A contact force in a linear-plus-quartic potential

(a) A particle on the line has H = −d²/dx² − 2δ(x) + V with V = x⁴/4 − 2|x| (ħ²/2m = 1). Enclose its lowest energy E₀.
(b) As in (a), with V = x⁴ − 2|x|.
(c) As in (a), with V = 9x⁴ − 2|x|.

Bounds are rounded outwards (lower ones down, upper ones up). Gaps and percentages come from the rounded numbers as printed.

(a) The ground state is even, so work on x > 0. The energy is ∫(ψ′² + Vψ²) − ψ(0)². Completing the square with any W gives ∫((ψ′ + Wψ)² + Uψ²), with U = V + W′ − W², plus a boundary term. The boundary term is (W(0) − 1)ψ(0)², so W(0) = 1 gives E₀ ≥ inf U.

For W = 1, U = x⁴/4 − 2x − 1, and
  U + 29/10 = x⁴/4 − 2x + 19/10 = (1/4)(x² − 8/5)² + (4/5)(x − 5/4)² + 1/100 ≥ 0
so E₀ ≥ −29/10 = −2.9.

With W = 1 + ax, inf U is largest near a = −0.490. For W = 1 − x/2, U = x⁴/4 − 2x − 1/2 − (x²/4 − x + 1), and
  U + 21/8 = x⁴/4 − x²/4 − x + 9/8 = x(x − 1)²(x/4 + 1/2) + (1/2)(x − 3/2)² ≥ 0
so E₀ ≥ −21/8 > −2.63.

With W = 1 + ax + bx², inf U is largest near a = −1.00 and b = 0.500. For W = 1 − x + x²/2, U = x⁴/4 − 2x + x − 1 − (x⁴/4 − x³ + 2x² − 2x + 1), and
  U + 2 = x³ − 2x² + x = x(x − 1)² ≥ 0
so E₀ ≥ −2.

Upper bound. In this form of the energy a trial state needs no condition at 0. Take ψ = (1 + x)φ with φ = e^(−3x/2), so that ψ′/φ = −3x/2 − 1/2. Averaging over the normalized φ², ⟨xⁿ⁺¹⟩/⟨xⁿ⟩ = (n + 1)/3, so ⟨x⟩ = 1/3, ⟨x²⟩ = 2/9, ⟨x³⟩ = 2/9, ⟨x⁴⟩ = 8/27, ⟨x⁵⟩ = 40/81 and ⟨x⁶⟩ = 80/81. Then
  norm = ⟨x² + 2x + 1⟩ = 2/9 + 2/3 + 1 = 17/9
  kinetic = ⟨9x²/4 + 3x/2 + 1/4⟩ = 1/2 + 1/2 + 1/4 = 5/4
  potential = ⟨x⁶/4 + x⁵/2 + x⁴/4 − 2x³ − 4x² − 2x⟩ = 20/81 + 20/81 + 2/27 − 4/9 − 8/9 − 2/3 = −116/81
Also ψ(0)²/∫φ² = 3, so E₀ ≤ (5/4 − 116/81 − 3)/(17/9) = −1031/612 < −1.68.

So −2.00 ≤ E₀ ≤ −1.68, a gap of 30% of the height above the sum of min V and the bare contact level (1.08). Numerically (uncertified) E₀ ≈ −1.805. On the same scale the lower bounds −2.90, −2.63 and −2.00 miss it by 101%, 76% and 18%, and the upper by 12%.

(b) The boundary term is (W(0) − 1)ψ(0)², so W(0) = 1 gives E₀ ≥ inf U.

For W = 1, U = x⁴ − 2x − 1, and
  U + 11/5 = x⁴ − 2x + 6/5 = (x² − 5/8)² + (5/4)(x − 4/5)² + 3/320 ≥ 0
so E₀ ≥ −11/5 = −2.2.

With W = 1 + ax + bx², inf U is largest near a = −0.573 and b = 0.911. For W = 1 − 7x/12 + 11x²/12, U = x⁴ − 2x + 11x/6 − 7/12 − (121x⁴/144 − 77x³/72 + 313x²/144 − 7x/6 + 1), and
  U + 19/12 = 23x⁴/144 + 77x³/72 − 313x²/144 + x = x(x − 1)²(23x/144 + 1/2) + (8/9)x(x − 3/4)² ≥ 0
so E₀ ≥ −19/12 > −1.584.

Upper bound. Take ψ = (1 + x)φ with φ = e^(−2x), so that ψ′/φ = −2x − 1. Averaging over the normalized φ², ⟨xⁿ⁺¹⟩/⟨xⁿ⟩ = (n + 1)/4, so ⟨x⟩ = 1/4, ⟨x²⟩ = 1/8, ⟨x³⟩ = 3/32, ⟨x⁴⟩ = 3/32, ⟨x⁵⟩ = 15/128 and ⟨x⁶⟩ = 45/256. Then
  norm = ⟨x² + 2x + 1⟩ = 1/8 + 1/2 + 1 = 13/8
  kinetic = ⟨4x² + 4x + 1⟩ = 1/2 + 1 + 1 = 5/2
  potential = ⟨x⁶ + 2x⁵ + x⁴ − 2x³ − 4x² − 2x⟩ = 45/256 + 15/64 + 3/32 − 3/16 − 1/2 − 1/2 = −175/256
Also ψ(0)²/∫φ² = 4, so E₀ ≤ (5/2 − 175/256 − 4)/(13/8) = −43/32 < −1.343.

Take ψ = (1 + 2x + 3x²)φ with φ = e^(−3x), so that ψ′/φ = −9x² − 1. Averaging over the normalized φ², ⟨xⁿ⁺¹⟩/⟨xⁿ⟩ = (n + 1)/6, so ⟨x⟩ = 1/6, ⟨x²⟩ = 1/18, ⟨x³⟩ = 1/36, ⟨x⁴⟩ = 1/54, ⟨x⁵⟩ = 5/324, ⟨x⁶⟩ = 5/324, ⟨x⁷⟩ = 35/1944 and ⟨x⁸⟩ = 35/1458. Then
  norm = ⟨9x⁴ + 12x³ + 10x² + 4x + 1⟩ = 1/6 + 1/3 + 5/9 + 2/3 + 1 = 49/18
  kinetic = ⟨81x⁴ + 18x² + 1⟩ = 3/2 + 1 + 1 = 7/2
  potential = ⟨9x⁸ + 12x⁷ + 10x⁶ − 14x⁵ − 23x⁴ − 20x³ − 8x² − 2x⟩ = 35/162 + 35/162 + 25/162 − 35/162 − 23/54 − 5/9 − 4/9 − 1/3 = −25/18
Also ψ(0)²/∫φ² = 6, so E₀ ≤ (7/2 − 25/18 − 6)/(49/18) = −10/7 < −1.428.

So −1.584 ≤ E₀ ≤ −1.428, a gap of 22% of the height above the sum of min V and the bare contact level (0.718). Numerically (uncertified) E₀ ≈ −1.4722. On the same scale the lower bounds −2.200 and −1.584 miss it by 101% and 16%, and the upper bounds −1.343 and −1.428 by 18% and 6.2%.

(c) The boundary term is (W(0) − 1)ψ(0)², so W(0) = 1 gives E₀ ≥ inf U.

For W = 1, U = 9x⁴ − 2x − 1, and
  U + 8/5 = 9x⁴ − 2x + 3/5 = x(x − 1/3)²(9x + 6) + 3(x − 4/9)² + 1/135 ≥ 0
so E₀ ≥ −8/5 = −1.6.

With W = 1 + ax + bx², inf U is largest near a = 0.190 and b = 1.99. For W = 1 + x/6 + 2x², U = 9x⁴ − 2x + 4x + 1/6 − (4x⁴ + 2x³/3 + 145x²/36 + x/3 + 1), and
  U + 5/6 = 5x⁴ − 2x³/3 − 145x²/36 + 5x/3 = 5x²(x − 1/2)² + (13/3)x(x − 95/156)² + 335x/5616 ≥ 0
so E₀ ≥ −5/6 > −0.834.

Upper bound. Take ψ = (1 + 2x)φ with φ = e^(−3x), so that ψ′/φ = −6x − 1. Averaging over the normalized φ², ⟨xⁿ⁺¹⟩/⟨xⁿ⟩ = (n + 1)/6, so ⟨x⟩ = 1/6, ⟨x²⟩ = 1/18, ⟨x³⟩ = 1/36, ⟨x⁴⟩ = 1/54, ⟨x⁵⟩ = 5/324 and ⟨x⁶⟩ = 5/324. Then
  norm = ⟨4x² + 4x + 1⟩ = 2/9 + 2/3 + 1 = 17/9
  kinetic = ⟨36x² + 12x + 1⟩ = 2 + 2 + 1 = 5
  potential = ⟨36x⁶ + 36x⁵ + 9x⁴ − 8x³ − 8x² − 2x⟩ = 5/9 + 5/9 + 1/6 − 2/9 − 4/9 − 1/3 = 5/18
Also ψ(0)²/∫φ² = 6, so E₀ ≤ (5 + 5/18 − 6)/(17/9) = −13/34 < −0.382.

So −0.834 ≤ E₀ ≤ −0.382, a gap of 49% of the height above the sum of min V and the bare contact level (0.917). Numerically (uncertified) E₀ ≈ −0.6555. On the same scale the lower bounds −1.600 and −0.834 miss it by 103% and 19%, and the upper by 30%.